Sharing out the kinetic energy in H₆⁵⁺ as a piece of the face-centred cubic lattice

Nuclei 1–6, each of charge 1, are fixed at (0,0,0), (0,1,1), (1,0,1), (1,2,1), (2,1,1) and (2,2,2), in units of 1/√2. An electron in ℝ³, at distances r₁, …, r₆ from them, has H = −½Δ − 1/r₁ − … − 1/r₆ in atomic units. How well do fragments of fewer than 6 nuclei bound its ground energy E from below?

Bounds are rounded outwards (lower ones down, upper ones up). Gaps, and the percentages of them closed, come from the printed bounds.

The point group C₂h makes the sites within {1,6} and {2–5} equivalent. The distances are
site | to 1 | to 2 | to 3 | to 4 | to 5 | to 6
1 | 0 | 1 | 1 | 1.73 | 1.73 | 2.45
2 | 1 | 0 | 1 | 1 | 1.41 | 1.73

If H is an average of Hamiltonians with charges on fewer sites, E is at least the average of their ground energies, since H's ground state is a trial state for each of these fragments. If each fragment's weight is shared among its images under C₂h, it's enough to match the total charges 2 on {1,6} and 4 on {2–5}. Single atoms do best with charge 6 each and the weights 1/3 and 2/3, which gives E ≥ −18. For more sites, a search with linear programs picks weights, and charges in steps of 0.5. Beyond pairs it skips some sets of sites, favouring the most spread out. Pairs are certified in spheroidal coordinates, larger fragments by Birman–Schwinger.

With nearest-neighbour pairs:
−½Δ − 3/r₁ − 3/r₂ (sites 1 apart) ≥ −8.199, weight 2/3
−½Δ − 3/r₂ − 3/r₃ (sites 1 apart) ≥ −8.199, weight 1/3
The charges add up: (2/3)(3) = 2 on {1,6}; (2/3)(3) + (1/3)(6) = 4 on {2–5}. So E ≥ −(2/3)(8.199) − (1/3)(8.199) ≥ −8.199.

With all pairs:
−½Δ − 3/r₁ − 3/r₆ (sites 2.45 apart) ≥ −5.764, weight 1/3
−½Δ − 3/r₂ − 3/r₅ (sites 1.41 apart) ≥ −6.981, weight 2/3
The charges add up: (1/3)(6) = 2 on {1,6}; (2/3)(6) = 4 on {2–5}. So E ≥ −(1/3)(5.764) − (2/3)(6.981) ≥ −6.576.

With triples:
−½Δ − 1.5/r₁ − 1.5/r₂ − 2/r₅ (sites 1, 1.73, 1.41 apart) ≥ −4.391, weight 1/4
−½Δ − 1.5/r₁ − 2/r₂ − 2.5/r₅ ≥ −5.784, weight 1/4
−½Δ − 2.5/r₁ − 2/r₄ − 2/r₅ (sites 1.73, 1.73, 1 apart) ≥ −6.035, weight 1/2
The charges add up: (1/4)(1.5) + (1/4)(1.5) + (1/2)(2.5) = 2 on {1,6}; (1/4)(3.5) + (1/4)(4.5) + (1/2)(4) = 4 on {2–5}. So E ≥ −(1/4)(4.391) − (1/4)(5.784) − (1/2)(6.035) ≥ −5.562.

With quadruples:
−½Δ − 1.5/r₁ − 1/r₂ − 1.5/r₄ − 1.5/r₅ (sites 1, 1.73, 1.73, 1, 1.41, 1 apart) ≥ −4.812, weight 1/2
−½Δ − 2/r₁ − 1.5/r₂ − 1.5/r₄ − 2/r₅ ≥ −6.541, weight 1/4
−½Δ − 1.5/r₁ − 1.5/r₂ − 1.5/r₅ − 1.5/r₆ (sites 1, 1.73, 2.45, 1.41, 1.73, 1 apart) ≥ −4.905, weight 1/4
The charges add up: (1/2)(1.5) + (1/4)(2) + (1/4)(3) = 2 on {1,6}; (1/2)(4) + (1/4)(5) + (1/4)(3) = 4 on {2–5}. So E ≥ −(1/2)(4.812) − (1/4)(6.541) − (1/4)(4.905) ≥ −5.268.

All 6 nuclei together, with 13 Sturmian shells each, give −5.0343 ≤ E ≤ −5.0317 in 2.9 s. Gaps are measured from −5.0317.
fragments | site sets tried | lower | gap/(−E) | previous gap closed | added time
atoms | 2 | −18 | 258% | – | –
nearest-neighbour pairs | 2 | −8.199 | 63% | 76% | 90 ms
all pairs | 5 | −6.576 | 31% | 51% | 0.3 s
triples | 4 | −5.562 | 11% | 66% | 11 s
quadruples | 4 | −5.268 | 4.7% | 55% | 18 s

By weight, the chosen pairs are 1.76 apart, against 1.35 over all 15 pairs. Searching again without one pair and its equivalents takes −6.576 to −7.017 for {2,5} and −6.611 for {1,6}. The pair bound lets each fragment choose its own state, with these uncertified moments:
state | ⟨−½Δ⟩ | ⟨1/r⟩ at 1,6 | ⟨1/r⟩ at 2–5
{1,6}, charges 3, 3 | 4.32 | 1.68 | –
{2,5}, charges 3, 3 | 3.93 | – | 1.82
all 6 | 1.4 | 0.847 | 1.19
On average they pay 4.06 of kinetic energy for 10.6 of attraction, where the real state pays 1.4 for 6.4.

The nuclei repel by at least 12.13, so the −8.199 from nearest-neighbour pairs, unlike the atoms' bound, puts this geometry above −0.5, the energy of hydrogen and 5 distant bare nuclei.